Moment hierarchy for the spin-1/2 Heisenberg model on a five-coordinated tetragonal net, J = (1, 1, 0.8)

Spins 1/2 sit on an infinite five-coordinated tetragonal net. Its 3D cell has eight sites (A1 to A8), and A3(0,0,1) is A3 shifted by (0,0,1) cells. Each cell's 20 bonds form three symmetry classes:
class 1, J₁ = 1: A1–A7, A2–A3, A4–A5, A6–A8 (making dimers)
class 2, J₂ = 1: A1–A2, A1–A3(0,0,1), A2–A7(0,0,−1), A3–A7, A4–A6(0,0,1), A4–A8, A5–A6, A5–A8(0,0,1) (making chains)
class 3, J₃ = 0.8: A1–A6(0,1,0), A1–A6(0,1,1), A2–A5(−1,1,0), A2–A5(−1,1,−1), A3–A4, A3–A4(0,0,−1), A7–A8(−1,0,0), A7–A8(−1,0,1) (making chains)
H = Σ J Sᵢ·Sⱼ counts each bond once, with ħ = 1. Bound the ground-state energy per site, e.

Bounds and proved ranges are rounded outwards (lower ends down, upper ends up), and a tiny safety margin can shift even round values. Gaps and percentages come from the printed numbers.

Let c₁, c₂, c₃ be the means of ⟨S·S⟩ over each class. Then e = 0.5 c₁ + c₂ + 0.8 c₃. Squares give a first bound. Their four-spin terms cancel by S×S = iS, and an unbonded pair is given its extreme S·S.
Let S be A1's spin, and L₁ the spin of A7, L₂ the sum over A2, A3(0,0,1) and L₃ the sum over A6(0,1,0), A6(0,1,1). For U = −3.19 S − 0.5 L₁ − 0.5 L₂ − 0.38 L₃ + iS×(L₁ + L₂ + 0.77 L₃) and V = 1.6 + S·(L₁ + L₂ + 0.77 L₃),
  0 ≤ U†·U + V² = 10.192075 + 10.77 S·L₁ + 10.77 S·L₂ + 8.6229 S·L₃ + L₁² + 2L₁·L₂ + 1.535 L₁·L₃ + L₂² + 1.535 L₂·L₃ + 0.589075 L₃².
On average S·L₁ = c₁, S·L₂ = 2c₂, S·L₃ = 2c₃, L₁² = 0.75, L₁·L₂ ≤ 0.5, L₁·L₃ ≤ 0.5, L₂² ≤ 2, L₂·L₃ ≤ 1 and L₃² ≤ 2, so 10.77 c₁ + 21.54 c₂ + 17.2458 c₃ ≥ −17.422725.
Multiplying by 0.04643 gives e ≥ −0.80894 + R, with the remainder R = −0.00006 c₁ − 0.00011 c₂ − 0.00073 c₃ (rounded away from zero). Since c₁ ≤ 1/4, c₂ ≤ 1/4 and c₃ ≤ 1/4, R ≥ −0.00023. So e ≥ −0.8092.

Any state bounds e from above. These repeat a unit along the given cell vectors, perhaps with commuting or disjoint gates on top, so that interval arithmetic can evaluate them on the infinite lattice.
optimized unit | repeated by | e ≤
24 unentangled spins | (1,0,1) (1,0,−2) (0,1,1) | −0.4229
24 spins with 60 commuting gates exp(−iθSᶻSᶻ), one a bond, in local axes | (1,0,1) (1,0,−2) (0,1,1) | −0.5601
two 12-site clusters | (1,0,1) (1,0,−2) (0,1,1) | −0.5552
two 12-site clusters joined by six 4-site gates | (1,0,1) (1,0,−2) (0,1,1) | −0.5769

The matrix ⟨P†Q⟩ over any list of operators is positive semidefinite in every state. A ground state averaged over symmetries keeps its energy, so entries can be equated under translations and 16 point operations, and many vanish or coincide by spin symmetries and time reversal. Optimizing over the remaining entries, or moments, is a semidefinite program, whose dual certificate is verified in interval arithmetic. The list is centred on A1, with 1 included, and reach is the sum of an operator's sites' distances from the centre, in bonds. For example, with A1, A7, A2 as sites 0 to 2, the matrix's real part, summed over components, includes
P \ Q | S₀ | S₁ | S₂ | iS₀×S₁ | iS₀×S₂
S₀ | 3/4 | c₁ | c₂ | −c₁ | −c₂
S₁ | c₁ | 3/4 | ⟨S₁·S₂⟩ | c₁ | 0
S₂ | c₂ | ⟨S₁·S₂⟩ | 3/4 | 0 | c₂
iS₀×S₁ | −c₁ | c₁ | 0 | 3/8 − (1/2)c₁ | (1/2)⟨S₁·S₂⟩
iS₀×S₂ | −c₂ | 0 | c₂ | (1/2)⟨S₁·S₂⟩ | 3/8 − (1/2)c₂

rung | operators added (how many) | moments | e ≥ | relative gap to −0.5769 | uncertified c₁, c₂, c₃ | seconds
1 | Sᵢ to reach 1 (6) | 9 | −1.7251 | 199% | −0.75, −0.75, −0.75 | <0.1
2 | Sᵢ to reach 3 (65) | 151 | −1.3355 | 131% | −0.75, −0.59, −0.47 | <0.1
3 | Sᵢ·Sⱼ on bonds to reach 3 (25) | 230 | −0.9284 | 61% | −0.55, −0.40, −0.31 | <0.1
4 | Sᵢ×Sⱼ on bonds to reach 3 (25) | 384 | −0.6781 | 18% | −0.37, −0.32, −0.22 | 0.2
5 | rank-2 SᵢSⱼ on bonds to reach 3 (25) | 384 | −0.6781 | 18% | −0.37, −0.32, −0.22 | 0.2
6 | products of spins two steps apart to reach 2 (84) | 999 | −0.6689 | 16% | −0.37, −0.32, −0.21 | 0.8
7 | three-spin products to reach 2 (40) | 1337 | −0.6684 | 16% | −0.37, −0.32, −0.21 | 2
8 | Sᵢ to reach 4 (145); Sᵢ·Sⱼ on bonds to reach 4 (36); Sᵢ×Sⱼ on bonds to reach 4 (36); rank-2 SᵢSⱼ on bonds to reach 4 (36); three-spin products to reach 4 (128) | 4320 | −0.6582 | 14% | −0.37, −0.31, −0.20 | 35
Rank 2 is the symmetric traceless part of the tensor product, and pairs two steps apart get all three products. Three-spin products live on connected triples, as Sᵢ(Sⱼ·Sₖ) and Sᵢ·(Sⱼ×Sₖ). The levels of a three-arm star require c₁ + 2c₂ ≥ −1.25, but rungs 1, 2 and 3 have −2.25, −1.93 and −1.35. Rung 4 has −1.01.

Starting from rung 7's −0.6684, each group of operators is either dropped or extended by one shell, and the extensions' gains were used to choose rung 8:
operators | e ≥ if dropped | next reach (how many) | moments | e ≥ if extended
Sᵢ | −0.6931 | 4 (145) | 2725 | −0.6641
Sᵢ·Sⱼ on bonds | −0.6688 | 4 (36) | 1436 | −0.6684
Sᵢ×Sⱼ on bonds | −0.6894 | 4 (36) | 1535 | −0.6677
rank-2 SᵢSⱼ on bonds | −0.6684 | 4 (36) | 1634 | −0.6684
products of spins two steps apart | −0.6774 | 3 (150) | 2051 | −0.6672
three-spin products | −0.6689 | 3 (120) | 1966 | −0.6625
Dropping Sᵢ costs most, 0.0247 or 27% of that rung's gap. Of the extensions that were run, that of three-spin products gains most, 0.0059 or 6.4% of that rung's gap. Adding Sᵢ·Sⱼ on bonds gained 0.4071 at first, but only 0.0004 of that is lost by dropping them now.

Rung 8 raises the −0.8092 worked out above to −0.6582, with a separate certificate that isn't printed. So −0.6582 ≤ e ≤ −0.5769, which is 0.1540 to 0.2353 below the unentangled state's −0.4229. Diagonalizing 16 sites with periods (1,0,0) (0,1,0) (0,0,2) gives an uncertified −0.6300. Minimizing and maximizing a mean under rung 7 and e ≤ −0.5769 bounds it too.
symmetry-averaged mean | rung 8, uncertified | best trial state | proved range
c₁ | −0.374 | −0.418 | −0.645 to 0.076
c₂ | −0.312 | −0.308 | −0.460 to −0.079
c₃ | −0.198 | −0.075 | −0.417 to 0.022
S·S on A1–A3 (2 steps) | 0.170 | not run | −0.125 to 0.247
S·S on A1–A1(0,0,1) (2 steps) | −0.045 | not run | −0.310 to 0.218
S·S on A1–A8 (3 steps) | −0.090 | not run | ≥ −0.328
S·S on A1–A4(0,0,−1) (3 steps) | −0.144 | not run | not run
S·S on A1–A7(1,0,0) (4 steps) | 0.141 | not run | not run

At other values of the spin S, rung 7 and a state with commuting gates, its repeating unit and angles chosen afresh for each row, give these bounds, beside the rung's uncertified means, all divided by S²:
S | e/S² ≥ | e/S² ≤ | relative gap | c₁ | c₂ | c₃ | S·S on A1–A3
1 | −2.2032 | −1.9557 | 13% | −1.22 | −1.01 | −0.73 | 0.73
3/2 | −2.0537 | −1.8653 | 10% | −1.15 | −0.93 | −0.69 | 0.75
2 | −1.9814 | −1.8210 | 8.8% | −1.11 | −0.89 | −0.67 | 0.76
5/2 | −1.9389 | −1.7947 | 8.0% | −1.09 | −0.86 | −0.66 | 0.76
3 | −1.9111 | −1.7773 | 7.5% | −1.07 | −0.85 | −0.66 | 0.77